Effective mass along ∇x from the ground state's density, in a rectangular lattice with plane group pg

In the infinite continuum, H = −∇² + (∇²√ρ)/√ρ has ground state √ρ, where

ρ = 1 − 0.4 C₁ + 0.6 C₂ + 0.4 C₃
C₁ = sin x sin y
C₂ = sin x cos y
C₃ = cos x cos 2y

The coordinates are the phases of the reciprocal basis vectors, in which ∇² = ∂x² + 0.75∂y². For small k along ∇x the lowest band is φ|k|². Bound φ = m/m*, which is also a mean-field condensate's superfluid fraction at this density.

Bounds are rounded outwards (lower ones down, upper ones up). Percentages come from the printed numbers.

For periodic u, the state √ρ exp(iκ(x + u)) has energy κ²J, where J = ⟨ρ|∇(x + u)|²⟩ is a mean over the cell. The best u is exact to order κ², so φ = min J. Subdividing the cell proves 0.23 ≤ ρ ≤ 1.77, so φ ≥ 0.23. By Cauchy–Schwarz, any conserved current also gives a lower bound. A uniform one gives φ ≥ 1/⟨1/ρ⟩ ≥ 0.78, and straight streamlines (Leggett) the mean of each line's harmonic mean, φ ≥ 0.80. At fixed x, ρ averages to 1, so no u(x) improves on φ ≤ 1.

Any u has a residual r = ∇·ρ∇(x + u), and correcting it would lower J by exactly ⟨r (−∇·ρ∇)⁻¹ r⟩. Replacing ρ there by its extremes puts the minimum between J − R/0.23 and J − R/1.77, where R = ⟨r (−∇²)⁻¹ r⟩. These 15 waves are needed, with −∇²f = tf:

wave | t | mean square
f₁ = cos x cos y | 1.75 | 1/4
f₂ = cos x sin y | 1.75 | 1/4
f₃ = sin x cos 2y | 4 | 1/4
f₄ = cos y | 0.75 | 1/2
f₅ = sin y | 0.75 | 1/2
f₆ = sin 2x | 4 | 1/2
f₇ = cos 2x cos y | 4.75 | 1/4
f₈ = cos 2x sin y | 4.75 | 1/4
f₉ = cos 3y | 6.75 | 1/2
f₁₀ = sin 3y | 6.75 | 1/2
f₁₁ = sin 2x sin 2y | 7 | 1/4
f₁₂ = sin 2x cos 2y | 7 | 1/4
f₁₃ = cos 2x cos 3y | 10.75 | 1/4
f₁₄ = cos 2x sin 3y | 10.75 | 1/4
f₁₅ = sin 2x cos 4y | 16 | 1/4

∇x·∇C₁ = f₂, ∇x·∇C₂ = f₁ and ∇x·∇C₃ = −f₃. So u = 0 has r = 0.6 f₁ − 0.4 f₂ − 0.4 f₃ and R = 0.6²×(1/4)/1.75 + 0.4²×(1/4)/1.75 + 0.4²×(1/4)/4 ≈ 0.08429, giving 0.633 ≤ φ ≤ 0.953, which gains nothing from below. Next vary u in f₁, f₂ and f₃.

−∇·(C₁∇f₁) = (7/8) f₁₁
−∇·(C₂∇f₁) = (1/2) f₆ + (7/8) f₁₂
−∇·(C₃∇f₁) = −(3/16) f₄ + (5/16) f₇ + (9/16) f₉ + (17/16) f₁₃
−∇·(C₁∇f₂) = (1/2) f₆ − (7/8) f₁₂
−∇·(C₂∇f₂) = (7/8) f₁₁
−∇·(C₃∇f₂) = (3/16) f₅ − (5/16) f₈ + (9/16) f₁₀ + (17/16) f₁₄
−∇·(C₁∇f₃) = −(3/8) f₅ + (7/8) f₈ + (9/8) f₁₀ − (13/8) f₁₄
−∇·(C₂∇f₃) = (3/8) f₄ − (7/8) f₇ + (9/8) f₉ − (13/8) f₁₃
−∇·(C₃∇f₃) = (1/2) f₆ + 2 f₁₅

With coefficients c₁, c₂ and c₃, J = 1 − 0.3 c₁ + 0.2 c₂ + 0.2 c₃ + 0.4375 c₁² + 0.4375 c₂² + c₃². Near its minimum, u = 0.34 f₁ − 0.23 f₂ − 0.1 f₃ has J ≈ 0.9157 and
r = 0.005 f₁ + 0.0025 f₂ + 0.048 f₄ + 0.03225 f₅ − 0.128 f₆ − 0.095 f₇ − 0.06375 f₈ − 0.009 f₉ + 0.00675 f₁₀ + 0.23975 f₁₁ − 0.098 f₁₂ − 0.242 f₁₃ + 0.16275 f₁₄ + 0.08 f₁₅.
Then R ≈ 0.00945 (its largest parts being 22% from f₁₁, 22% from f₆ and 16% from f₄), so 0.874 ≤ φ ≤ 0.911. The best u has the symmetry of ∇x·∇ρ, and all such waves up to a cutoff give:

symmetrized waves in u | J ≤ | φ ≥ | φ ≤ | width/(1 − φ) | time
8 with t ≤ 4 | 0.912 | 0.884 | 0.908 | 25% | 1 ms
19 with t ≤ 9.75 | 0.907 | 0.894 | 0.906 | 12% | 1 ms
44 with t ≤ 22.75 | 0.90327 | 0.90261 | 0.90318 | 0.59% | 1 ms
97 with t ≤ 52 | 0.903047 | 0.903007 | 0.903042 | 0.036% | 2 ms
214 with t ≤ 117.75 | 0.90303339 | 0.90303303 | 0.90303334 | 0.00032% | 4 ms

So 1.10737882 ≤ m*/m ≤ 1.10737921. Second order in ρ − 1 gives 1 − 0.08429, which is provably too high, by about 13% of 1 − φ. Along ∇y, φ lies in [0.9047, 0.9048], so that direction is lighter.

Changing the modulation gives:

ρ | second order | certified φ
1 − 0.2 C₁ + 0.3 C₂ + 0.2 C₃ | 0.9789 | [0.9782, 0.9783]
1 + 0.6 C₂ + 0.4 C₃ | 0.9386 | [0.9319, 0.9320]
1 − 0.4 C₁ + 0.4 C₃ | 0.9671 | [0.9650, 0.9651]
1 − 0.4 C₁ + 0.6 C₂ | 0.9257 | [0.9192, 0.9193]